Temple's bound for H₆⁵⁺ as a piece of the diamond lattice

Nuclei 1–6, each of charge 1, are fixed at (0,2,1), (1,1,0), (1,3,2), (2,0,1), (2,2,3) and (3,1,2), in units of 2/√3. An electron in ℝ³, at distances r₁, …, r₆ from them, has H = −½Δ − 1/r₁ − … − 1/r₆ in atomic units. We enclose its ground energy E from a trial function's mean ⟨H⟩ and variance σ².

Bounds are rounded outwards (lower ones down, upper ones up), and gaps come from the printed numbers. Each basis's ⟨H⟩ and Eckart's numerator are rounded up, and ρ and Eckart's denominator down.

The point group D₃d makes all 6 sites equivalent. The distances, which the sums use unrounded, are
site | to 1 | to 2 | to 3 | to 4 | to 5 | to 6 | others' charge/distance, summed | ⟨H⟩ in its 1s orbital
1 | 0 | 2 | 2 | 3.27 | 3.27 | 3.83 | 1.87 | −2.31

The ground state has no node, so the group leaves it unchanged, and all trial functions below are invariant too. If ρ is at most the next level of that symmetry, then ⟨(H−E)(H−ρ)⟩ ≥ 0, so E ≥ ⟨H⟩ − σ²/(ρ − ⟨H⟩) once ⟨H⟩ < ρ. Birman–Schwinger with N Sturmian shells on each of the 6 sites and a bounded tail certifies these floors under the first three such levels:
N | lowest | second | third | time
2 | −3.70 | −2.62 | −2.42 | 30 ms
4 | −2.81 | −1.75 | −1.46 | 20 ms
6 | −2.75 | −1.65 | −1.38 | 40 ms
8 | −2.74 | −1.64 | −1.36 | 70 ms
12 | −2.74 | −1.63 | −1.36 | 0.4 s
19 | −2.729 | −1.629 | −1.355 | 5.8 s
So take ρ = −1.63.

As a first trial function u, add up
10e^(−0.5rᵢ²) + 7e^(−3rᵢ²) for i = 1–6.
With T = −½Δ and V = T − H, normalized u has ⟨T⟩ = 0.55, ⟨V⟩ = 3.18, ‖Tu‖² = 1.090, 2⟨Tu,Vu⟩ = 4.990 and ⟨V²⟩ = 11.276. So ⟨H⟩ is in [−2.64, −2.63] and σ² = ‖Hu‖² − ⟨H⟩² ≈ 1.090 − 4.990 + 11.276 − 6.927, from unrounded integrals, is at most 0.450, which gives E ≥ −2.64 − 0.450/1 ≥ −3.09.

Now give each site Gaussians with exponents 0.025×2.5ʲ, j = 0–31 for s, 1–10 for p, 1–6 for d and 2–4 for f, and keep their combinations of that symmetry; the interval integrals take 10 s. Temple uses the Ritz vector, and Lehmann's bound is Temple's maximized over the basis, which grows in j or in angular momentum, whichever gives the smaller σ². The split is the percentage of σ² within 0.12 of a site, from 0.12 to 1.2, and beyond 1.2 (uncertified).
basis | size | ⟨H⟩ | σ² ≤ | split | Temple | Lehmann | its gap/(−E)
s, j≤3 | 4 | −2.590 | 0.517 | 31/50/19 | −3.13 | −3.05 | 17%
s, j≤6 | 7 | −2.642 | 0.351 | 61/23/16 | −2.99 | −2.93 | 11%
s, j≤10 | 11 | −2.644 | 0.157 | 31/34/35 | −2.80 | −2.79 | 5.4%
sp, j≤10 | 31 | −2.7227 | 0.0565 | 75/8/17 | −2.775 | −2.770 | 1.7%
sp, j≤15 | 36 | −2.7227 | 0.0187 | 24/24/52 | −2.740 | −2.735 | 0.45%
spd, j≤15 | 54 | −2.72768 | 0.00554 | 77/6/17 | −2.7328 | −2.7326 | 0.18%
spd, j≤20 | 59 | −2.72768 | 0.00175 | 27/19/54 | −2.7293 | −2.7288 | 0.041%
spdf, j≤20 | 71 | −2.727952 | 0.000536 | 82/5/13 | −2.72845 | −2.72843 | 0.018%
spdf, j≤25 | 76 | −2.727952 | 0.000146 | 32/18/50 | −2.72809 | −2.72808 | 0.0047%
spdf, j≤31 | 82 | −2.7279528 | 0.000104 | 5/26/69 | −2.728048 | −2.728037 | 0.0031%
In the last row Temple's bound is 0.000104/1.10 ≈ 9.5×10⁻⁵ under ⟨H⟩, and beats the Sturmian floor −2.729.

Raising the top exponent from 2.3×10⁶ to 2.2×10⁸ divides σ² by 3.7 and lifts Temple's bound by 0.00036, while the unrounded ⟨H⟩ moves by less than 10⁻⁹. In the row sp, j≤15, Lehmann's vector cuts Temple's error, measured from −2.7279528, 1.7-fold although only 96% of it is the wanted state; 4% is the last row's second Ritz state, at −1.63.

Leaving out some of the 82 functions moves the two unrounded bounds as follows:
left out | ⟨H⟩ rises by | Lehmann falls by
j>10 | 6.5×10⁻⁶ | 0.0082
exponents up to 0.0625 | 8.8×10⁻⁷ | 1.2×10⁻⁶
p | 0.0024 | 0.0024
d | 0.0021 | 0.0011
f | 0.00027 | 0.00025

With ρ = −2.62 from N = 2, Temple's last gap would be 0.00096 in place of 9.5×10⁻⁵. Ignoring symmetry, ρ couldn't exceed the first excited level, about −2.381 (uncertified), which would widen the gap at least 3.1-fold. Lehmann's method with two levels under ρ = −1.36 gives E ≥ −2.728020. Its floor for the second level of this symmetry, with the second Ritz value, puts that level in [−1.6287, −1.6276], which is [1.0992, 1.1005] above E. By Eckart's inequality, at most (⟨H⟩ − E)/(ρ − E) ≤ 6.8×10⁻⁵/1.09 ≤ 6.3×10⁻⁵ of the last Ritz vector's squared norm lies outside the true state. Altogether −2.72802 ≤ E ≤ −2.7279528.